Classical Heisenberg spins on the stuffed honeycomb lattice, with J₁ and J₁′

The infinite stuffed honeycomb lattice consists of the integer points (x, y), of type A where x − y is divisible by 3 and B elsewhere, with metric R² = x² + xy + y². Each site has a classical unit vector S in three dimensions, and H = Σ J Sᵢ·Sⱼ, counting each pair once, with couplings labelled by symmetry class.

class | R² | example | pairs per site
1 | 1 | (0,0) to (1,0), A–B | 2
1′ | 1 | (1,0) to (0,1), B–B | 1

Bound the ground-state energy per site, E₀, for (J₁, J₁′) = (−3, 1), (6, 5), (3, 2) and (−6, 1).

Decimal bounds are rounded outwards (lower ones down, upper ones up). Gaps come from the printed bounds.

The Luttinger–Tisza method relaxes |S| = 1 on every site to ⟨|S|²⟩ = 1 on average. The energy is then a quadratic form in Fourier modes, so E₀ ≥ min λ(k), where λ is the lowest eigenvalue of Λ = ½ Σ J e^(ik·r), summed over the separations r from one sublattice to another. Here k·r = ux + vy, and the sublattices are those of (0,0), (0,1) and (1,0). The nonzero upper entries are
Λ₁₂ = (1/2)J₁(e^(i(u−v)) + e^(iv) + e^(−iu))
Λ₁₃ = (1/2)J₁(e^(iu) + e^(−iv) + e^(i(−u+v)))
Λ₂₃ = (1/2)J₁′(e^(i(u−v)) + e^(iv) + e^(−iu))

Symmetric points of the zone, with some exact eigenvalues, are:
k₁ = (0°, 0°): −3J₁′/2, and two more
k₂ = (120°, 0°): 0 (×3)
k₃ = (120°, 60°): J₁′/2, and two more

For (−3, 1), in terms of each class's mean C = ⟨Sᵢ·Sⱼ⟩, the energy per site is E = −6C₁ + C₁′ ≥ −7. A squared sum of the spins a, b, c, … of a cluster is never negative, and averaging it over the cluster's symmetry images constrains these means. Brackets give the classes of its pairs. Elaborate squares can do better than simple ones, but are listed only where they match the best bound from λ.
On the equilateral triangle a (0,0), b (1,0), c (0,1) [ab, ac in class 1; bc in 1′], ⟨|2a − b − c|²⟩ = 6 − 8C₁ + 2C₁′, so L₁ = 3 − 4C₁ + C₁′ ≥ 0. So E + 5 = L₁ + 2(1 − C₁) ≥ 0.
In floating point, λ = −5.6580, 0, −2.3860 at the symmetric points. The least found is −5.6580, at k₁. That is weaker than the bound so far. The eigenvector at (0°, 0°) would need |S|² = (1.68, 0.66, 0.66) on the sublattices.
Lyons and Kaplan fix ⟨|S|²⟩ on each type of site, so a shift of Λ’s diagonal that sums to zero costs unit spins nothing. Adding 4 on A and −2 on B lifts the least λ to −5, at k₁.
Collinear spins at azimuth k·r + φ on the site at r (one φ for each sublattice), with k = (0°, 0°), φ = (0°, 0°, 0°), all at polar angle 90° (as whenever none is given), have C = (1, 1) and E = −5. So E₀ = −5. Relative to the size of the upper bound, the gaps were 40% (bonds) and 0 (squares).

For (6, 5), E = 12C₁ + 5C₁′ ≥ −17.
On the sites of L₁, ⟨|2a + b + c|²⟩ = 6 + 8C₁ + 2C₁′, so L₂ = 3 + 4C₁ + C₁′ ≥ 0.
On the sites of L₁, L₃ = ⟨|a + b + c|²⟩ = 3 + 4C₁ + 2C₁′ ≥ 0. So E + 9 = L₂ + 2L₃ ≥ 0.
Here λ = −9.5189, 0, −5.6730 at the symmetric points. The least found is −9.5189, at k₁. That is weaker than the bound so far. The eigenvector at (0°, 0°) would need |S|² = (1.92, 0.54, 0.54) on the sublattices.
Adding 11/5 on A and −11/10 on B lifts the least λ to −43/5, at k₁. A grid of N steps along each reciprocal period misses at most B(2π/N)²/8, where B sums bounds on Λ's second derivatives in those phases. With B = 8, the grid N = 8192 (refined only where needed, in interval arithmetic) has the least λ = −43/5, and so proves E₀ ≥ −8.6001.
Coplanar spins with k = (0°, 0°), φ = (0°, −126.9°, 126.9°) have C = (−0.60042, −0.27899) and E ≤ −8.5999. So −8.6001 ≤ E₀ ≤ −8.5999. The gaps were 98% (bonds), 4.7% (squares) and 0.0023% (Lyons–Kaplan, all from the grid and rounding).

For (3, 2), E = 6C₁ + 2C₁′ ≥ −8.
On the sites of L₁, L₄ = ⟨|3a + 2b + 2c|²⟩ = 17 + 24C₁ + 8C₁′ ≥ 0. So E + 17/4 = (1/4)L₄ ≥ 0.
Here λ = −5.0383, 0, −2.6794 at the symmetric points. The least found is −5.0383, at k₁. That is weaker than the bound so far. The eigenvector at (0°, 0°) would need |S|² = (1.84, 0.58, 0.58) on the sublattices.
Adding 5/2 on A and −5/4 on B lifts the least λ to −17/4, at k₁.
Coplanar spins with k = (0°, 0°), φ = (0°, 138.6°, −138.6°) have C = (−0.75011107, 0.12533323) and E ≤ −4.2499. So −17/4 ≤ E₀ ≤ −4.2499. The gaps were 88% (bonds) and 0.0024% (squares, at the level of rounding).

For (−6, 1), E = −12C₁ + C₁′ ≥ −13. Better, E + 11 = L₁ + 8(1 − C₁) ≥ 0.
Here λ = −12, 0, −9/2 at the symmetric points. The least found is −12, at k₁. That is weaker than the bound so far. The eigenvector at (0°, 0°) would need |S|² = (1.588, 0.706, 0.706) on the sublattices.
Adding 7 on A and −7/2 on B lifts the least λ to −11, at k₁.
Collinear spins with k = (0°, 0°), φ = (0°, 0°, 0°) have C = (1, 1) and E = −11. So E₀ = −11. The gaps were 18% (bonds) and 0 (squares).